The first gap of a non-separable two-dimensional optical lattice, without searching the zone

An atom in the infinite continuum has H = −(∂x² + 1.5∂y²) + V, of period 2π in each coordinate, with

V = −0.8 C₁ − C₂ − 0.3 C₃ + 0.6 C₄
C₁ = cos x
C₂ = cos y
C₃ = cos x cos y
C₄ = cos x cos 2y

All quantities are dimensionless, and Eₙ(k) is the nth Bloch level. Bound Δ = min E₂(k) − max E₁(k).

Bounds are rounded outwards (lower ones down, upper ones up). Percentages and bounds on Δ come from the printed numbers.

First compare with separable potentials. For factors in [−1, 1], a product falls short of 1 by at most the sum of their shortfalls, and is at most the mean of their squares. Both bounds are exact at the origin:

−1 + cos x + cos y ≤ C₃ ≤ 1/2 + (1/4) cos 2x + (1/4) cos 2y
−1 + cos x + cos 2y ≤ C₄ ≤ 1/2 + (1/4) cos 2x + (1/4) cos 4y
V ≥ V₋ = −0.75 − 0.2 cos x − 0.075 cos 2x − cos y + 0.525 cos 2y
V ≤ V₊ = 0.6 − 1.1 cos x + 0.15 cos 2x − 1.3 cos y + 0.15 cos 4y

Their bands are sums of one-dimensional bands, whose edges are periodic or antiperiodic levels. Leaving out the constants:

axis | V₋: band 1 starts above | V₋: band 2 starts above | V₊: band 1 ends below
x | −0.022 | 0.347 | −0.385
y | −0.255 | 0.658 | −0.388

So E₁ ≤ 0.6 − 0.385 − 0.388 = −0.173 and, exciting along x, E₂ ≥ −0.75 + 0.347 − 0.255 = −0.658. These bounds overlap, so they don't decide whether there is a gap.

Next put walls at x, y = ±π. Every Bloch state is allowed by free (Neumann) walls, and every state within hard (Dirichlet) walls obeys any Bloch condition. So at all k, E₂ is at least the second free level N₂, and E₁ at most the first hard level D₁. The box's states separate by parity. Term by term V ≥ −(0.8×1 + 1×1 + 0.3×1 + 0.6×1) = −2.7, and subdividing the cell proves V ≥ v = −1.76.

The factor cosⁿ(x/2) vanishes on the walls, and has ⟨−∂x²⟩ = n²/(8n − 4) and ⟨cos hx⟩ = n!²/[(n − h)!(n + h)!]. The product with n = 2 and 2 has kinetic energy 1/3 + 1/2, and ⟨C₁⟩ = 2/3, ⟨C₂⟩ = 2/3, ⟨C₃⟩ = 4/9 and ⟨C₄⟩ = 1/9. So D₁ ≤ −0.433.

N₂ is the least of the second all-even free level and the other parities' lowest ones. To see how one is bounded, take the lowest that is odd only in x.

function | kinetic energy t | mean square
f₁ = sin(x/2) | 0.25 | 1/2
f₂ = sin(x/2) cos y | 1.75 | 1/4
f₃ = sin(3x/2) | 2.25 | 1/2
f₄ = sin(3x/2) cos y | 3.75 | 1/4
f₅ = sin(x/2) cos 2y | 6.25 | 1/4
f₆ = sin(3x/2) cos 2y | 8.25 | 1/4
f₇ = sin(x/2) cos 3y | 13.75 | 1/4
f₈ = sin(3x/2) cos 3y | 15.75 | 1/4

C₁f₁ = −(1/2) f₁ + (1/2) f₃
C₂f₁ = f₂
C₃f₁ = −(1/2) f₂ + (1/2) f₄
C₄f₁ = −(1/2) f₅ + (1/2) f₆
Vf₁ = 0.4 f₁ − 0.85 f₂ − 0.4 f₃ − 0.15 f₄ − 0.3 f₅ + 0.3 f₆
C₁f₂ = −(1/2) f₂ + (1/2) f₄
C₂f₂ = (1/2) f₁ + (1/2) f₅
C₃f₂ = −(1/4) f₁ + (1/4) f₃ − (1/4) f₅ + (1/4) f₆
C₄f₂ = −(1/4) f₂ + (1/4) f₄ − (1/4) f₇ + (1/4) f₈
Vf₂ = −0.425 f₁ + 0.25 f₂ − 0.075 f₃ − 0.25 f₄ − 0.425 f₅ − 0.075 f₆ − 0.15 f₇ + 0.15 f₈

Orthogonal to f₁ and f₂, H ≥ t + v ≥ 2.25 − 1.76 = 0.49. So E = 0.01 is a lower bound if the Schur complement of H − E on f₁ and f₂ is nonnegative. Each other function lowers that by at most the product of its couplings over t + v − E, which leaves 1/2 × [[a, b], [b, c]], with
a = 0.64 − 0.16/0.48 − 0.01125/1.98 − 0.045/4.48 − 0.045/6.48 ≥ 0.283
c = 0.995 − 0.005625/0.48 − 0.03125/1.98 − 0.0903125/4.48 − 0.0028125/6.48 − 0.01125/11.98 − 0.01125/13.98 ≥ 0.945
|b| = |−0.425 − 0.03/0.48 − 0.01875/1.98 − 0.06375/4.48 + 0.01125/6.48| ≤ 0.51
As a > 0 and ac ≥ b², this level is at least 0.01. That is above the −0.658 from V₋.

In large bases of sines and cosines, Ritz's method and a Schur complement, with V ≥ −1.76 on the omitted functions, give:

walls | first function | its energy | lowest level | second level
free | 1 | 0 | [−0.607, −0.606] | [0.943, 0.944]
free | sin(y/2) | 0.875 | [0.470, 0.471] | –
free | sin(x/2) | 0.65 | [0.28059, 0.28060] | –
free | sin(x/2) sin(y/2) | 1.45 | [1.314, 1.315] | –
hard | cos(x/2) cos(y/2) | −0.35 | [−0.48685, −0.48684] | –

So N₂ ≥ 0.28059, from the sin(x/2) level, D₁ ≤ −0.48684, and Δ ≥ 0.76743. Conversely, E₂ ≤ 0.28060 at k = (1/2, 0) and E₁ ≥ −0.48685 at (1/2, 1/2), so Δ ≤ 0.76745. Reflected in the walls, a box's states are Bloch states, and here the walls lose nothing within the precision. Smaller bases, with at least one function for each level, fall short of that upper bound on Δ as follows.

kinetic energy up to | free functions | N₂ ≥ | D₁ ≤ | Δ ≥ | relative shortfall | time
1 | 5 | −0.56 | −0.34 | −0.22 | 129% | 16 ms
2.5 | 10 | 0.23 | −0.34 | 0.57 | 26% | 38 ms
5 | 17 | 0.271 | −0.482 | 0.753 | 1.9% | 18 ms
10 | 33 | 0.2804 | −0.4850 | 0.7654 | 0.27% | 23 ms
20 | 60 | 0.28059 | −0.48681 | 0.76740 | 0.0065% | 18 ms

Moving one pair of walls to 0 and 2π gives N₂ ≥ −0.569 and D₁ ≤ 0.377 for x; N₂ ≥ −0.524 and D₁ ≤ 0.513 for y. Each of these fails to separate the bands.